Mean inverse distances in the exact ground state of masses 3/2, 1 and ∞ and charges −3/2, −1 and 4

In the 3D continuum (ħ = 1), three particles with masses 3/2, 1 and ∞ and charges −3/2, −1 and 4 have
H = p₁²/3 + p₂²/2 + 3/(2r₁₂) − 6/r₁₃ − 4/r₂₃.
E is the bottom of the spectrum, with particle 3 fixed. Bound ⟨1/r₁₂⟩ and ⟨1/r₂₃⟩ in the ground state.

Final and intermediate bounds are rounded outwards (lower ones down, upper ones up), with their coefficients rounded in the safe direction and ⟨r₁₂⟩ up. Percentages come from the printed numbers.

1. A trial state. Any state's mean energy bounds E from above. Put r₁₂ = x + y, r₁₃ = x + z, r₂₃ = y + z, with volume r₁₂r₁₃r₂₃ dx dy dz. For the weight exp(−αx − βy − γz), let Π = αβγ. In units of 1/Π³, the overlap (the integral of 1) is 2(α + β + γ)(αβ + αγ + βγ) − 4Π, and the integral of 1/r₁₂ is 2α²β² + (α + β + γ)Π. By parts, ψ = e^(−F) has ⟨p²⟩ = ⟨∇²F⟩/2. Take ψ = exp(−3r₁₃/2 − r₂₃/2).
ψ² has (α, β, γ) = (3, 1, 4), Π = 12 and overlap 2·8·19 − 4·12 = 256. 1/r₁₂ gives 2·3² + 96 = 114, 1/r₁₃ gives 2·12² + 96 = 384 and 1/r₂₃ gives 2·4² + 96 = 128.
Then p₁² gives (3/2)·384 = 576 and p₂² gives (1/2)·128 = 64. The kinetic energy is (1/3)·576 + (1/2)·64 = 224 and the net attraction is −(3/2)·114 + 6·384 + 4·128 = 2645.
Multiplying the exponents by λ gives ⟨H⟩ ≤ 0.875λ² − 10.3320λ. At λ = 5.904, E ≤ −10.3320²/(4·0.875) ≤ −30.500. That's below the threshold −27, so a ground state exists.

2. Bazley's bound. Without 3/(2r₁₂) the ground state is exp(−9r₁₃ − 4r₂₃), at −27 − 8 = −35, and the next level is 6 higher. The bare ground state has ⟨r₁₂⟩ = 3/18 + 3/8 − (3·9² + 7·9·4 + 3·4²)/(2·13³) ≤ 0.4181, so by Cauchy–Schwarz 3/(2r₁₂) is at least (3/2)/0.4181 times its projector. That lifts this one state and leaves the next level where it is.
E ≥ −35 + min((3/2)/0.4181, 6) ≥ −31.413.

3. Varying the repulsion. The ground state is a trial state for H + s/r₁₂, so a lower bound L on that gives s⟨1/r₁₂⟩ ≥ L + 30.500.
s = −1.5: L = −35, so ⟨1/r₁₂⟩ ≤ 3.
s = −0.75: L = −35 + min((3/4)/0.4181, 6) ≥ −33.207, so ⟨1/r₁₂⟩ ≤ 3.61.
s = 0.5: L = −35 + min(2/0.4181, 6) ≥ −30.217, so ⟨1/r₁₂⟩ ≥ 0.566.
s = 1: L = −35 + min(2.5/0.4181, 6) ≥ −29.021, so ⟨1/r₁₂⟩ ≥ 1.47.
s = 2.3: L = −35 + min(3.8/0.4181, 6) = −29, so ⟨1/r₁₂⟩ ≥ 0.652.

4. Varying particle 2's attraction. The same works for H + s/r₂₃. For 1s exponents a and b, ⟨r₁₂⟩ = 3/(2a) + 3/(2b) − (3a² + 7ab + 3b²)/(2(a + b)³).
s = −3: the exponent becomes 7 and ⟨r₁₂⟩ ≤ 0.2796; L = −27 − 7²/2 + min((3/2)/0.2796, 18.375) ≥ −46.136, so ⟨1/r₂₃⟩ ≤ 5.22.
s = −1: the exponent becomes 5 and ⟨r₁₂⟩ ≤ 0.3514; L = −27 − 5²/2 + min((3/2)/0.3514, 9.375) ≥ −35.232, so ⟨1/r₂₃⟩ ≤ 4.74.
s = 1: the exponent becomes 3 and ⟨r₁₂⟩ ≤ 0.5339; L = −27 − 3²/2 + min((3/2)/0.5339, 3.375) ≥ −28.691, so ⟨1/r₂₃⟩ ≥ 1.80.

5. The virial theorem. The kinetic energy is T = −E ≥ 30.500, and dilating the bare bound −35 limits the attraction to 2√(35T). The repulsion is the attraction less 2T, and that limit falls for T > 35/4, so ⟨1/r₁₂⟩ ≤ 2(√(35·30.500) − 30.500)/(3/2) ≤ 2.90.

Result: 1.47 ≤ ⟨1/r₁₂⟩ ≤ 2.90 and 1.80 ≤ ⟨1/r₂₃⟩ ≤ 4.74. The trial state has 2.63 and 2.95, and the widths are 54.4% and 99.7% of those, against 3.0% for the energy. A large basis gives 2.51 and 2.92 (uncertified).

Second case. Three particles with masses 3/2, 1 and ∞ and charges −2, −1 and 4 have
H = p₁²/3 + p₂²/2 + 2/r₁₂ − 8/r₁₃ − 4/r₂₃.

1. A trial state. Take ψ = exp(−5r₁₃/2 − r₂₃/2).
ψ² has (α, β, γ) = (5, 1, 6), Π = 30 and overlap 2·12·41 − 4·30 = 864. 1/r₁₂ gives 2·5² + 360 = 410, 1/r₁₃ gives 2·30² + 360 = 2160 and 1/r₂₃ gives 2·6² + 360 = 432.
Then p₁² gives (5/2)·2160 = 5400 and p₂² gives (1/2)·432 = 216. The kinetic energy is (1/3)·5400 + (1/2)·216 = 1908 and the net attraction is −2·410 + 8·2160 + 4·432 = 18188.
Multiplying the exponents by λ gives ⟨H⟩ ≤ 2.20834λ² − 21.0509λ. At λ ≈ 4.766, E ≤ −21.0509²/(4·2.20834) ≤ −50.166. That's below the threshold −48, so a ground state exists.

2. Bazley's bound. Without 2/r₁₂ the ground state is exp(−12r₁₃ − 4r₂₃), at −48 − 8 = −56, and the next level is 6 higher. The bare ground state has ⟨r₁₂⟩ = 3/24 + 3/8 − (3·12² + 7·12·4 + 3·4²)/(2·16³) = 205/512, so by Cauchy–Schwarz 2/r₁₂ is at least 2/(205/512) times its projector.
E ≥ −56 + min(2/(205/512), 6) = −10456/205 ≥ −51.005.

3. Varying the repulsion. The ground state is a trial state for H + s/r₁₂, so a lower bound L on that gives s⟨1/r₁₂⟩ ≥ L + 50.166.
s = −2: L = −56, so ⟨1/r₁₂⟩ ≤ 2.92.
s = −1: L = −56 + min(1/0.4004, 6) ≥ −53.503, so ⟨1/r₁₂⟩ ≤ 3.34.
s = 0.2: L = −56 + min(2.2/0.4004, 6) ≥ −50.506, so ⟨1/r₁₂⟩ ≥ −1.7.
s = 0.4: L = −56 + min(2.4/0.4004, 6) ≥ −50.006, so ⟨1/r₁₂⟩ ≥ 0.4.
s = 1.6: L = −56 + min(3.6/0.4004, 6) = −50, so ⟨1/r₁₂⟩ ≥ 0.103.

4. Varying particle 2's attraction. The same works for H + s/r₂₃.
s = −3: the exponent becomes 7 and ⟨r₁₂⟩ ≤ 0.2543; L = −48 − 7²/2 + min(2/0.2543, 18.375) ≥ −64.636, so ⟨1/r₂₃⟩ ≤ 4.83.
s = −1: the exponent becomes 5 and ⟨r₁₂⟩ ≤ 0.3307; L = −48 − 5²/2 + min(2/0.3307, 9.375) ≥ −54.453, so ⟨1/r₂₃⟩ ≤ 4.29.
s = 1: the exponent becomes 3 and ⟨r₁₂⟩ ≤ 0.5197; L = −48 − 3²/2 + min(2/0.5197, 3.375) = −49.125, so ⟨1/r₂₃⟩ ≥ 1.04.

5. The virial theorem. The kinetic energy is T = −E ≥ 50.166, and dilating the bare bound −56 limits the attraction to 2√(56T). The repulsion is the attraction less 2T, and that limit falls for T > 14, so ⟨1/r₁₂⟩ ≤ 2(√(56·50.166) − 50.166)/2 ≤ 2.84.

Result: 0.4 ≤ ⟨1/r₁₂⟩ ≤ 2.84 and 1.04 ≤ ⟨1/r₂₃⟩ ≤ 4.29. The trial state has 2.26 and 2.38, and the widths are 108% and 137% of those, against 1.7% for the energy. A large basis gives 2.13 and 2.29 (uncertified).